Bounds on the lowest ²Σ⁺ and ⁴Σ⁺ levels of He₂H₂³⁺ (line with spacings R, 2R and R, R = 1.5 bohr)

Three electrons move in the continuum around fixed nuclei: He(1), H(1), He(2) and H(2) lie on a line in that order, with spacings R, 2R and R, where R = 1.5. In atomic units Ĥ = h₁ + h₂ + h₃ + 1/r₁₂ + 1/r₁₃ + 1/r₂₃, with h = −∇²/2 − 2/r_He(1) − 1/r_H(1) − 2/r_He(2) − 1/r_H(2). Energies omit the nuclear repulsion, 2·2/1.5 + 2/3 + 1/4.5 + 4/4.5 + 2/6 ≈ 4.778. The point group is C∞v, of whose rotations about the z axis only multiples of 45° are used to sort the states. In each of the sectors ²Σ⁺ (totally symmetric) and ⁴Σ⁺, the levels are E₀ ≤ E₁ ≤ …, with each multiplet counted once. Enclose E₀.

Bounds are rounded outwards (lower ones and ρ down, upper ones up). Percentage gaps come from the printed numbers.

The simplest bound unites the centres. With the hydrogen-like g_A = −∇²/2 − 6/r_A, h = (1/3)g_He(1) + (1/6)g_H(1) + (1/3)g_He(2) + (1/6)g_H(2), so dropping the repulsion and filling each g's shells gives at least −40.5 for doublets (1s² 2s) and −27 for quartets (1s 2s 2p). The states of h below −0.78 are counted by the eigenvalues above 1 of its Birman–Schwinger kernel. Expanding that in 2024 Sturmians, with a bound on the rest, shows that eigenvalue number 30 is at most 0.978, so there are only 29: 11×σ + 6×π + 2×δ + φ. Gaussian orbitals |i⟩ approximate those, and 2×π + 2×σ more allow for correlation. Bounds on their residuals prove h ≥ Σ eᵢ|i⟩⟨i| − 0.78(1 − P), where P projects on all 35. These are the main ones used below, with their radius about the centre of charge, their mean inverse distance from each kind of centre (which shows where they sit) and their e:

orbital | √⟨r²⟩ | ⟨1/r_He(1)⟩ | ⟨1/r_H(1)⟩ | ⟨1/r_He(2)⟩ | ⟨1/r_H(2)⟩ | e
1σ | 2.01 | 0.22 | 0.33 | 1.98 | 0.71 | −3.457
2σ | 2.69 | 1.90 | 0.79 | 0.24 | 0.18 | −3.339
3σ | 1.93 | 0.71 | 1.07 | 0.39 | 0.29 | −2.283
4σ | 3.14 | 0.25 | 0.36 | 0.73 | 1.13 | −1.980
1π | 2.5 | 0.34 | 0.44 | 0.49 | 0.35 | −1.715
5σ | 2.7 | 0.38 | 0.53 | 0.60 | 0.35 | −1.564
6σ | 3.7 | 0.54 | 0.40 | 0.27 | 0.19 | −1.352
1δ | 3.4 | 0.27 | 0.33 | 0.32 | 0.25 | −1.151
1φ | 4.5 | 0.21 | 0.24 | 0.24 | 0.20 | −0.818

Without repulsion a configuration has its bare energy, the sum of its e. Bazley's projection restores part of the repulsion: by Cauchy–Schwarz, 1/r₁₂ is at least the operator that is (Q r₁₂ Q)⁻¹ on a set Q of orbital pairs and 0 elsewhere. One use of it is to split Ĥ into pairs, as half the sum of hᵢ + hⱼ + 2/rᵢⱼ. Each term is then above −6.339 (³Σ⁺) as a triplet and −6.340 (¹Σ⁺) as a singlet. That gives (3/4)(−6.339 − 6.340) ≥ −9.510 for doublets, which have on average 3/2 pairs of each kind, and (3/2)(−6.339) ≥ −9.509 for quartets, whose three pairs are all triplets. With the three projected repulsions kept together, a state with an electron outside P is only known to lie above the other two electrons' bound plus that electron's −0.78. That is a ceiling on the bounds, at −6.567 − 0.78 = −7.347 for doublets and −6.567 − 0.78 = −7.347 for quartets. With all pairs in Q, the sectors with the lowest bounds are:

sector | lowest configuration | bare | configurations | E₀ ≥
²Σ⁺ | (1σ)² 2σ | −3.457 − 3.457 − 3.339 = −10.253 | 1787 | −8.792
²Π | (1σ)² 1π | −3.457 − 3.457 − 1.715 = −8.629 | 2492 | −7.558
²Δ | (1σ)² 1δ | −3.457 − 3.457 − 1.151 = −8.065 | 1725 | ceiling
²Φ | (1σ)² 1φ | −3.457 − 3.457 − 0.818 = −7.732 | 1078 | ceiling
⁴Σ⁺ | 1σ 2σ 3σ | −3.457 − 3.339 − 2.283 = −9.079 | 735 | −8.025
⁴Π | 1σ 2σ 1π | −3.457 − 3.339 − 1.715 = −8.511 | 1152 | −7.564
⁴Δ | 1σ 2σ 1δ | −3.457 − 3.339 − 1.151 = −7.947 | 788 | ceiling
⁴Φ | 1σ 2σ 1φ | −3.457 − 3.339 − 0.818 = −7.614 | 480 | ceiling

The next bare energies in ²Σ⁺ are 1σ (2σ)² at −10.135, (1σ)² 3σ at −9.197 and 1σ 2σ 3σ at −9.079. The next bare energies in ⁴Σ⁺ are 1σ 2σ 4σ at −8.776, 1σ 2σ 5σ at −8.360 and 1σ 2σ 6σ at −8.148. With Q limited to pairs of the lowest orbitals (21 s in all), the ceiling and the first two levels' bounds are:

orbitals | ²Σ⁺ ceiling | E₀ ≥ | E₁ ≥ | ⁴Σ⁺ ceiling | E₀ ≥ | E₁ ≥
2 | −7.353 | −8.893 | −8.857 | −7.352 | −8.856 | −8.553
3 | −7.349 | −8.884 | −8.779 | −7.349 | −8.550 | −8.134
4 | −7.348 | −8.872 | −8.773 | −7.348 | −8.133 | −8.069
8 | −7.348 | −8.867 | −8.770 | −7.348 | −8.133 | −8.069
11 | −7.347 | −8.840 | −8.750 | −7.347 | −8.035 | −7.835
18 | −7.347 | −8.838 | −8.744 | −7.347 | −8.032 | −7.832
29 | −7.347 | −8.828 | −8.739 | −7.347 | −8.029 | −7.823
32 | −7.347 | −8.809 | −8.735 | −7.347 | −8.027 | −7.819
35 | −7.347 | −8.792 | −8.724 | −7.347 | −8.025 | −7.812

For a normalized ψ of K symmetrized correlated Gaussians, λ = ⟨Ĥ⟩ is an upper bound and r = (Ĥ − λ)ψ is the residual. If λ < ρ ≤ E₁, then (Ĥ − E₀)(Ĥ − ρ) ≥ 0, which gives Temple's E₀ ≥ λ − ‖r‖²/(ρ − λ). Even with half its kinetic energy, h is certified to stay above −6.9. So with T the electrons' kinetic energy and any s > 0, Ĥ + c ≥ (T + s)/2 for c = 20.7 + s/2. Dividing the product by Ĥ + c discounts the residual's short wavelengths, and gives the weighted bound E₀ ≥ λ − μ(ρ + c)/(ρ − λ) for a certified μ ≥ 2⟨r|(T + s)⁻¹|r⟩. Both norms are rounded up far enough to cover the rounding of λ.

In ²Σ⁺ the bound on E₁, −8.724, is below the best λ, so Lehmann's matrix form of both bounds treats two Ritz functions together, which only needs ρ ≤ E₂. Bazley's bound on that level is −8.010. With ρ = −8.01, s = 5 and c = 23.2, the bounds on E₀ are:

K | λ₀ | λ₁ | unweighted bound | weighted bound | seconds
16 | −8.595 | −8.521 | −24.4 | −11.479 | 0.5
32 | −8.660 | −8.570 | −19.1 | −9.962 | 1.4
64 | −8.682 | −8.595 | −14.14 | −9.012 | 4.5
128 | −8.688 | −8.602 | −11.59 | −8.776 | 21
256 | −8.689 | −8.604 | −10.18 | −8.711 | 85

⁴Σ⁺ has ρ = −7.812, s = 5 and c = 23.2:

K | λ | ‖r‖² | μ | Temple's bound | weighted bound | seconds
4 | −7.788 | 9.71 | 0.252 | no bound | no bound | 0.1
8 | −7.892 | 6.84 | 0.0999 | −93.4 | −27.108 | 0.2
16 | −7.942 | 5.06 | 0.0524 | −46.9 | −14.145 | 0.6
32 | −7.969 | 3.58 | 0.0253 | −30.8 | −10.449 | 1.6
64 | −7.982 | 2.15 | 0.00938 | −20.7 | −8.832 | 6.2
128 | −7.986 | 1.35 | 0.00241 | −15.75 | −8.200 | 23
256 | −7.9871 | 0.701 | 0.000534 | −12.00 | −8.0341 | 86

In the last row ρ − λ = 0.1751, so the weighted bound subtracts 0.000534·15.388/0.1751 ≤ 0.0470.

Here are the lower bounds together. In brackets is each one's gap to the best upper bound, relative to the ionization energy (the ion's ground energy, from a separate trial function, less this level's upper bound: −6.557 + 8.689 = 2.132 for ²Σ⁺) and the mean electron repulsion (1.051 for ⁴Σ⁺).

method | ²Σ⁺ | ⁴Σ⁺
united centres | −40.5 (1492%) | −27 (1809%)
bare | −10.253 (73%) | −9.079 (104%)
pairs | −9.510 (39%) | −9.509 (145%)
Bazley, 35 orbitals | −8.792 (4.8%) | −8.025 (3.6%)
Temple | −10.18 (70%) | −12.00 (382%)
weighted | −8.711 (1.0%) | −8.0341 (4.5%)
E₀ ∈ | [−8.711, −8.689] | [−8.025, −7.9871]

⁴Σ⁺ − ²Σ⁺ is in [0.664, 0.7239], and the first row whose bound on ⁴Σ⁺ proves that order is "Bazley, 35 orbitals". Adding at least 4.777 for the centres puts ²Σ⁺ above −3.934, at least 0.913 above separated ground-state He + He⁺ + H⁺ + H⁺ (at most −(2 − 5/16)² − 2 ≤ −4.847, by a screened 1s² trial function). Adding at least 4.777 for the centres puts ⁴Σ⁺ above −3.248, at least 1.252 above separated ground-state He⁺ + He⁺ + H + H⁺ (−2 − 2 − 1/2 = −4.5). The lowest doublet is ²Σ⁺, as the same methods give ²Π ≥ −7.558 and at least −7.347 in every other sector. The lowest quartet is ⁴Σ⁺, as the same methods give ⁴Π ≥ −7.564 and at least −7.347 in every other sector. The last trial functions have these means, which are not bounds (Σ runs over the electrons or their pairs, and equivalent centres are averaged):

state | kinetic energy | r₁₂ | Σ1/rᵢⱼ | Σ1/r_He(1) | Σ1/r_H(1) | Σ1/r_He(2) | Σ1/r_H(2)
²Σ⁺ | 4.935 | 3.52 | 1.405 | 2.409 | 1.426 | 3.571 | 1.644
⁴Σ⁺ | 4.892 | 3.47 | 1.051 | 2.740 | 2.027 | 2.583 | 1.257